Casimir inequalities for a spin-3/2 Heisenberg strip with two sites, one triangle and one square per cell

Each cell n ∈ ℤ has spins aₙ and bₙ of length 3/2 (ħ = 1), and

H = Σₙ [aₙ·bₙ + aₙ·aₙ₊₁ + aₙ·bₙ₊₁ + bₙ·aₙ₊₂].

Bound the ground-state energy per cell, e, in exact rationals by adding angular momenta.

Bounds are rounded outwards (lower ones down, upper ones up), but a fraction's decimal after ≈ is rounded to the nearest. The gap and percentages come from the printed bounds.

Averaged over n, let x = ⟨aₙ·bₙ⟩, y = ⟨aₙ·aₙ₊₁⟩, z = ⟨aₙ·bₙ₊₁⟩ and u = ⟨bₙ·aₙ₊₂⟩, so that e = x + y + z + u. A block here is two groups of spins, with one coupling inside each and one between them. The pairs in a group of total length A add up to [A(A + 1) − Σs(s + 1)]/2, and groups of lengths A ≥ B have a scalar product in [−B(A + 1), AB]. A block's lowest level is a linear inequality on the means, and a linear program combines these.

Single bonds give x ≥ −15/4, y ≥ −15/4, z ≥ −15/4 and u ≥ −15/4, so e ≥ −15/4 − 15/4 − 15/4 − 15/4 = −15.

Blocks of three spins:
- (a₁ + a₂ + b₂)² ≥ 3/4 (spin ½ or more) puts its three pairs' sum at or above (3/4 − 3×15/4)/2, so x + y + z ≥ −21/4 (the last optimum had −45/4).
Then e = (x + y + z) + u ≥ −21/4 − 15/4 = −9. An optimal point is x = −9/4, y = −9/4, z = −3/4, u = −15/4. Such blocks of four, five or six gain nothing in x, y, z and u alone.

Bring in the uncoupled p = ⟨bₙ·aₙ₊₁⟩ and q = ⟨bₙ·bₙ₊₂⟩, which must cancel in the end:
- With b₁ + a₂ + b₃ of length ½, 3/2, 5/2, 7/2 or 9/2, 7 a₃·(b₁ + a₂ + b₃) + 3 (b₁·a₂ + b₁·b₃ + a₂·b₃) is at least −49/2, −75/2, −81/2, −81/2 or −75/2, so 7x + 7y + 3z + 7u + 3p + 3q ≥ −81/2.
- With a₂ + b₃ of length 0, 1, 2 or 3, −4 b₁·(a₂ + b₃) + 3 a₂·b₃ is at least 0 − 45/4 = −45/4, −6 − 33/4 = −57/4, −12 − 9/4 = −57/4 or −18 + 27/4 = −45/4, so 3z − 4p − 4q ≥ −57/4.
- With a₂ + b₃ of length 0, 1, 2 or 3, −2 b₁·(a₂ + b₃) + 3 a₂·b₃ is at least 0 − 45/4 = −45/4, −3 − 33/4 = −45/4, −6 − 9/4 = −33/4 or −9 + 27/4 = −9/4, so 3z − 2p − 2q ≥ −45/4.
Then e = (1/7)(7x + 7y + 3z + 7u + 3p + 3q) + (1/42)(3z − 4p − 4q) + (1/6)(3z − 2p − 2q) ≥ −81/14 − 19/56 − 15/8 = −8. An optimal point is x = −7/4, y = −3/4, z = −11/4, u = −11/4, p = 3/4, q = 3/4.

Bring in the uncoupled r = ⟨bₙ·aₙ₊₃⟩ and t = ⟨bₙ·bₙ₊₃⟩, which must cancel in the end:
- With b₁ + a₂ + b₃ of length ½, 3/2, 5/2, 7/2 or 9/2, 5 a₃·(b₁ + a₂ + b₃) + 3 (b₁·a₂ + b₁·b₃ + a₂·b₃) is at least −22, −30, −30, −27 or −21, so 5x + 5y + 3z + 5u + 3p + 3q ≥ −30.
- With b₁ + a₄ + b₄ of length ½, 3/2, 5/2, 7/2 or 9/2, 7 a₃·(b₁ + a₄ + b₄) + 3 (b₁·a₄ + b₁·b₄ + a₄·b₄) is at least −49/2, −75/2, −81/2, −81/2 or −75/2, so 3x + 7y + 7z + 7u + 3r + 3t ≥ −81/2.
- With a₂ + b₂ + b₃ of length ½, 3/2, 5/2, 7/2 or 9/2, −b₁·(a₂ + b₂ + b₃) + a₂·b₂ + a₂·b₃ + b₂·b₃ is at least −6, −6, −5, −3 or 0, so x + z − p − q ≥ −6.
- With a₄ + b₄ of length 0, 1, 2 or 3, −4 b₁·(a₄ + b₄) + 3 a₄·b₄ is at least 0 − 45/4 = −45/4, −6 − 33/4 = −57/4, −12 − 9/4 = −57/4 or −18 + 27/4 = −45/4, so 3x − 4r − 4t ≥ −57/4.
Then e = (1/36)(5x + 5y + 3z + 5u + 3p + 3q) + (1/36)(7x + 7y + 3z + 7u + 3p + 3q) + (2/21)(3x + 7y + 7z + 7u + 3r + 3t) + (1/6)(x + z − p − q) + (1/14)(3x − 4r − 4t) ≥ −5/6 − 9/8 − 27/7 − 1 − 57/56 = −47/6 ≈ −7.8333. An optimal point is x = −25/12, y = −1/8, z = −31/12, u = −73/24, p = −1/48, q = 65/48, r = 1/2, t = 3/2.

All two-group blocks of up to six among seven consecutive spins (ordered a₁, b₁, a₂, …), with 12 unknowns, give e ≥ −7.5282 from 12 inequalities, a separate certificate that is not printed. The uncoupled p, q, r and t were picked with hindsight, by trying subsets of the means in this program's certificate.

From above, take products of blocks in which two groups at full length are coupled to their least total spin. The projection theorem gives the moments, and a bond between blocks has their product. Periods of 1, 2, 3 and 4 cells were searched.
- Single spins, repeated every cell: point a₁ up and b₁ down. Then x = −9/4, y = 9/4, z = −9/4 and u = −9/4, so e ≤ −9/2 = −4.5.
- Pairs: nothing lower was found.
- Up to four spins, repeated every four cells: couple a₁ + a₂ + a₄ (spin 9/2) with b₂ to total spin 3, pointing up, so that, for example, ⟨a₁·b₂⟩ = −11/4, ⟨aᶻ₁⟩ = 11/8 and ⟨bᶻ₂⟩ = −9/8; likewise b₁ + b₃ + b₄ with a₃, pointing down. Then x = (−2×121/64 − 2×11/4)/4 = −297/128, y = (9/4 + 2×99/64 + 121/64)/4 = 463/256, z = (−2×11/4 − 2×121/64)/4 = −297/128 and u = (−2×11/4 − 2×121/64)/4 = −297/128, so e ≤ −1319/256 ≈ −5.1523.

Numerically, locally translation-invariant density matrices on 6 spins certify e ≥ −7.584 (0.9 s for the best cluster tried), and a matrix-product state of bond dimension 32 certifies e ≤ −6.320 (2 s). The gap between the rational bounds −7.5282 (from all two-group blocks) and −1319/256 is 2.38, about 38% of |e| ≈ 6.320.

The matrix-product state has x = −1.7327, y = −1.0948, z = −1.0048, u = −2.4882, p = 0.2444, q = 1.5551, r = 0.0915 and t = 1.2774 (uncertified). Its excess over −47/6, which includes its own error, is the sum of each inequality's slack times its multiplier:

inequality | slack | multiplier | product
5x + 5y + 3z + 5u + 3p + 3q ≥ −30 | 5.8056 | 1/36 | 0.1613
7x + 7y + 3z + 7u + 3p + 3q ≥ −81/2 | 5.6742 | 1/36 | 0.1576
3x + 7y + 7z + 7u + 3r + 3t ≥ −81/2 | 7.2940 | 2/21 | 0.6947
x + z − p − q ≥ −6 | 1.4630 | 1/6 | 0.2438
3x − 4r − 4t ≥ −57/4 | 3.5763 | 1/14 | 0.2555

These products, from the rounded means, add up to 1.5129.